Ising model on the fcc lattice: how to share the energy among clusters

The infinite fcc lattice consists of the integer points (x, y, z) with x + y + z even, with metric R² = x² + y² + z². Each site has a spin σ = ±1, and H = Σ J σᵢσⱼ, counting each pair once, with couplings labelled by symmetry class.

class | R² | example | pairs per site
1 | 2 | (0,0,0) to (1,1,0) | 6
2 | 4 | (0,0,0) to (2,0,0) | 3
3 | 6 | (0,0,0) to (2,1,1) | 12
5 | 10 | (0,0,0) to (3,1,0) | 12

Bound the ground-state energy per site, E₀, for (J₁, J₂, J₃, J₅) = (8, 3, 1, 8), (8, 5, 6, −7) and (12, 1, −2, 4).

With spatial averages C = ⟨σᵢσⱼ⟩, the energy per site is E = 6J₁C₁ + 3J₂C₂ + 12J₃C₃ + 12J₅C₅. If a cluster's energy ε averages to E over its symmetry images, then E₀ ≥ min ε. Equal shares divide each coefficient by the number of such terms in the cluster. Optimized shares, from a linear program, move weight between terms that are congruent under the lattice's symmetries. Consistent marginals also allow differences of congruent products that are not in H, which average to zero too. Every bound is checked exactly on all states. The clusters need not be nested, and a site's letter also stands for its value.

sites | cluster | terms in C₁, C₂, C₃, C₅ | states up to symmetry
6 | a (0,0,0), b (1,1,0), c (3,1,0), d (1,0,1), e (3,0,1), f (0,1,1) | 7, 2, 2, 4 | 30
9 | a (1,1,−2), b (0,0,0), c (2,0,0), d (0,2,0), e (2,2,0), f (1,0,1), g (0,1,1), k (2,1,1), l (1,2,1) | 12, 6, 12, 4 | 102
10 | a (1,0,−1), b (0,1,−1), c (1,−1,0), d (0,0,0), e (2,0,0), f (−1,1,0), g (1,1,0), k (0,2,0), l (1,0,1), m (0,1,1) | 25, 6, 10, 2 | 204
13 | a (0,0,−2), b (0,−1,−1), c (0,1,−1), d (−1,−1,0), e (1,−1,0), f (−2,0,0), g (0,0,0), k (2,0,0), l (−1,1,0), m (1,1,0), o (0,−1,1), p (0,1,1), r (0,0,2) | 24, 12, 24, 8 | 756

The 6-site cluster can be checked by hand. The table below lists its states up to symmetry and a flip of all spins, with their sums of the terms in C₁, C₂, C₃, C₅, and their energies.
For (8, 3, 1, 8), equal shares for (C₁, C₂, C₃, C₅) are (48/7, 9/2, 6, 24), which gives ε₁ ≥ −624/7. Adding −(141/28)(ab + ad + bf + df) + (141/7)af, which averages to 0, gives ε₁′ ≥ −69.
For (8, 5, 6, −7), equal shares are (48/7, 15/2, 36, −21), which gives ε₂ ≥ −1245/7. Adding −(117/14)(ab + ad + bf + df) + (9/7)ce + (225/7)af, which averages to 0, gives ε₂′ ≥ −111.
For (12, 1, −2, 4), equal shares are (72/7, 3/2, −12, 12), which gives ε₃ ≥ −555/7. Adding −(25/14)(ab + ad + bf + df) + (50/7)af, which averages to 0, gives ε₃′ ≥ −65.

abcdef | sums of its terms | 14ε₁ | 7ε₁′ | 14ε₂ | 7ε₂′ | 14ε₃ | 7ε₃′
++++++ | 7, 2, 2, 4 | 2310 | 1155 | 714 | 357 | 1386 | 693
+++++− | 1, 2, 2, 0 | 390 | 54 | 1314 | 441 | −150 | −125
++++−+ | 5, 0, 0, 0 | 480 | 240 | 480 | 222 | 720 | 360
++++−− | −1, 0, 0, 0 | −96 | −189 | −96 | −282 | −144 | −122
+++−++ | 1, 0, 0, 4 | 1440 | 861 | −1080 | −306 | 816 | 458
+++−+− | −1, 0, 0, 0 | −96 | −189 | −96 | −264 | −144 | −122
+++−−+ | −1, 2, −2, 0 | −138 | 72 | −894 | −231 | 234 | 167
+++−−− | −3, 2, −2, 0 | −330 | −306 | −1086 | −777 | −54 | −77
++−+−+ | 7, −2, −2, −4 | −966 | −483 | 630 | 315 | 630 | 315
++−+−− | 1, −2, −2, 0 | −198 | −240 | −1122 | −777 | 438 | 169
++−−++ | −1, −2, 2, 0 | −54 | 114 | 702 | 567 | −522 | −211
++−−+− | −3, −2, 2, 0 | −246 | −264 | 510 | 21 | −810 | −455
++−−−+ | 1, 0, 0, −4 | −1248 | −483 | 1272 | 870 | −528 | −214
+−+−++ | −1, −2, −2, 4 | 954 | 759 | −2490 | −777 | 822 | 511
+−+−−+ | −3, 0, 0, 0 | −288 | 138 | −288 | 306 | −432 | −116
+−−−−+ | −1, 2, 2, −4 | −1146 | −291 | 2298 | 1617 | −1110 | −455

For (8, 3, 1, 8), take σ = −1 only where y ≡ 0 mod 2 (2-site cell, L1₀ order). Its moments (C₁, C₂, C₃, C₅) are (−1/3, 1, −1/3, −1/3), so E₀ ≤ −43. The table gives a lowest state of each cluster under equal shares, and its lower bounds. Gaps, in brackets, are relative to the ordering energy (a uniformly random configuration’s energy minus this one’s), 43. An entry “same” repeats the bound to its left.

sites | lowest state | equal | optimized | marginals
6 | ++−−−+ | −624/7 (107%) | −69 (60%) | same
9 | +++++−−−− | −107 (149%) | −243/5 (13%) | −145/3 (12%)
10 | +−+−−++−−+ | −2697/25 (151%) | −105 (144%) | same
13 | +−−++−+−++−−+ | −118 (174%) | −253/3 (96%) | same

So −145/3 ≤ E₀ ≤ −43. On 6 sites equal shares pick ++−−−+, which, averaged over the cluster's symmetries, gives ⟨af⟩ = 1 but ⟨ab⟩ = 0, although these are congruent. On 9 sites optimized shares still allow +++++−−−− (1/5) and ++−−−+−−− (4/5), which give ⟨bcfg⟩ = 3/5 but ⟨bfgk⟩ = −1/5.

For (8, 5, 6, −7), take σ = +1 only where z ≡ 0 mod 3 (3-site cell). Its moments are (1/9, 5/9, −1/3, 5/9), so E₀ ≤ −57. Gaps, in brackets, are relative to the ordering energy, 57.

sites | lowest state | equal | optimized | marginals
6 | +−+−++ | −1245/7 (212%) | −111 (95%) | same
9 | +−−−−++++ | −157 (175%) | −78 (37%) | −783/11 (25%)
10 | ++−+−−−−++ | −659/5 (131%) | −723/7 (81%) | same
13 | +++−−−+−−−+++ | −146 (156%) | −327/4 (43%) | −821/11 (31%)

So −783/11 ≤ E₀ ≤ −57.

For (12, 1, −2, 4), take σ = −1 only where 2x + z ≡ 0, 1 mod 4 (4-site cell, chalcopyrite-like order). Its moments are (−1/3, 1/3, 1/3, −1/3), so E₀ ≤ −47. Gaps, in brackets, are relative to the ordering energy, 47. Consistent marginals gain nothing over optimized shares on these clusters.

sites | lowest state | equal | optimized
6 | +−−−−+ | −555/7 (69%) | −65 (38%)
9 | +++++−−−− | −61 (30%) | −47
10 | +−−+−+−++− | −2183/25 (86%) | −79 (68%)
13 | +−−++−+−++−−+ | −102 (117%) | −187/3 (33%)

So E₀ = −47.

The linear programs for the two largest clusters took 0.1 s on 10 sites and 0.3 s on 13 sites.